A sum of squares for the Hubbard model on a square

The operator cᵢσ removes an electron of spin σ, with nᵢσ = c†ᵢσcᵢσ and nᵢ = nᵢ↑ + nᵢ↓. Summing over both spins, over all sites and over the bonds 1–2, 1–4, 2–3, 3–4, H = −Σ t(c†ᵢσcⱼσ + h.c.) + Σ U nᵢ↑nᵢ↓. There are N particles. Enclose the lowest eigenvalue E₀ for
  t = 3; U = −2; N = 4

Bounds are rounded outwards (lower ones down, upper ones up). Unless stated otherwise, percentages come from the rounded numbers as printed.

The aim is to write the energy as a constant plus squares A†A, whose means cannot be negative. H is unchanged by complex conjugation, ↑ ↔ ↓ and the site permutations (1 2 3 4) and (1 3). Average the ground state over the group that these generate, and write ≃ between operators that then have equal means. Then H ≃ −48c†₁↑c₂↑ − 8n₁↑n₁↓. Take
  A₁ = 10c₁↑ − 6c₂↑ + 3c₃↑ − 6c₄↑ − 4n₁↓c₁↑ + 2n₃↓c₃↑
    A₁†A₁ = 100n₁↑ + 36n₂↑ + 9n₃↑ + 36n₄↑ − 64n₁↑n₁↓ + 16n₃↑n₃↓ − (60c†₁↑c₂↑ − 30c†₁↑c₃↑ + 60c†₁↑c₄↑ + 18c†₂↑c₃↑ − 36c†₂↑c₄↑ + 18c†₃↑c₄↑ − 24n₁↓c†₁↑c₂↑ + 12n₁↓c†₁↑c₃↑ − 24n₁↓c†₁↑c₄↑ − 20n₃↓c†₁↑c₃↑ + 12n₃↓c†₂↑c₃↑ + 12n₃↓c†₃↑c₄↑ + 8n₁↓n₃↓c†₁↑c₃↑ + h.c.) ≃ 181n₁↑ − 312c†₁↑c₂↑ + 132c†₁↑c₃↑ − 48n₁↑n₁↓ + 48n₁↑c†₁↓c₂↓ + 16n₁↑c†₁↓c₃↓ − 16n₁↑n₃↑c†₁↓c₃↓
  A₂ = 6c†₁↑ + 6c†₂↑ + 6c†₃↑ + 5c†₄↑ + 4n₂↓c†₂↑ − 2n₄↓c†₄↑
    A₂†A₂ = 133 − 36n₁↑ − 36n₂↑ + 64n₂↓ − 36n₃↑ − 25n₄↑ − 16n₄↓ − 64n₂↑n₂↓ + 16n₄↑n₄↓ − (36c†₁↑c₂↑ + 36c†₁↑c₃↑ + 30c†₁↑c₄↑ + 36c†₂↑c₃↑ + 30c†₂↑c₄↑ + 30c†₃↑c₄↑ + 24n₂↓c†₁↑c₂↑ + 24n₂↓c†₂↑c₃↑ + 20n₂↓c†₂↑c₄↑ − 12n₄↓c†₁↑c₄↑ − 12n₄↓c†₂↑c₄↑ − 12n₄↓c†₃↑c₄↑ − 8n₂↓n₄↓c†₂↑c₄↑ + h.c.) ≃ 133 − 85n₁↑ − 264c†₁↑c₂↑ − 132c†₁↑c₃↑ − 48n₁↑n₁↓ − 48n₁↑c†₁↓c₂↓ − 16n₁↑c†₁↓c₃↓ + 16n₁↑n₃↑c†₁↓c₃↓
  (Σn − 4) ≃ −4 + 8n₁↑, whose mean is 0
Let W = A₁†A₁ + A₂†A₂ − 12(Σn − 4), and compare it with the energy term by term:
operator | coefficient in W | in 12H
c†₁↑c₂↑ | −312 − 264 = −576 | −576
n₁↑n₁↓ | −48 − 48 = −96 | −96
n₁↑ | 181 − 85 − 12·8 = 0 | 0
c†₁↑c₃↑ | 132 − 132 = 0 | 0
n₁↑c†₁↓c₃↓ | 16 − 16 = 0 | 0
n₁↑c†₁↓c₂↓ | 48 − 48 = 0 | 0
n₁↑n₃↑c†₁↓c₃↓ | −16 + 16 = 0 | 0
1 | 133 − 12·(−4) = 181 | 0
So 12H ≃ W − 181. As ⟨W⟩ ≥ 0, E₀ ≥ −181/12 ≥ −15.0834.

For an upper bound, fill the orthogonal orbitals (1, 1, 1, 1) and (1, 0, −1, 0) with both spins. Then γᵢⱼ = ⟨c†ᵢcⱼ⟩ for one spin is the sum of vᵢvⱼ/|v|² over the orbitals v, so γ₁₁ = γ₃₃ = 3/4, γ₂₂ = γ₄₄ = γ₁₂ = γ₁₄ = γ₂₃ = γ₃₄ = 1/4. By Wick's theorem, ⟨nᵢnⱼ⟩ = γᵢᵢγⱼⱼ − γᵢⱼ², without the last term for opposite spins, so ⟨n₁↑n₁↓⟩ = ⟨n₃↑n₃↓⟩ = 9/16, ⟨n₂↑n₂↓⟩ = ⟨n₄↑n₄↓⟩ = 1/16. This gives −48·(1/4) = −12 from the hopping and −4·(9/16) − 4·(1/16) = −5/2 from the interaction. So ⟨H⟩ = −29/2 = −14.5.

Hence −15.0834 ≤ E₀ ≤ −14.5, a gap of 4.9% of the energy that the trial state gains by hopping (12). Numerically (uncertified) E₀ ≈ −14.6256, so the lower bound has 78% of the slack. Of the unrounded lower bound's slack in the ground state, in shares rounded to add up, the squares in turn hold 50%, 50%.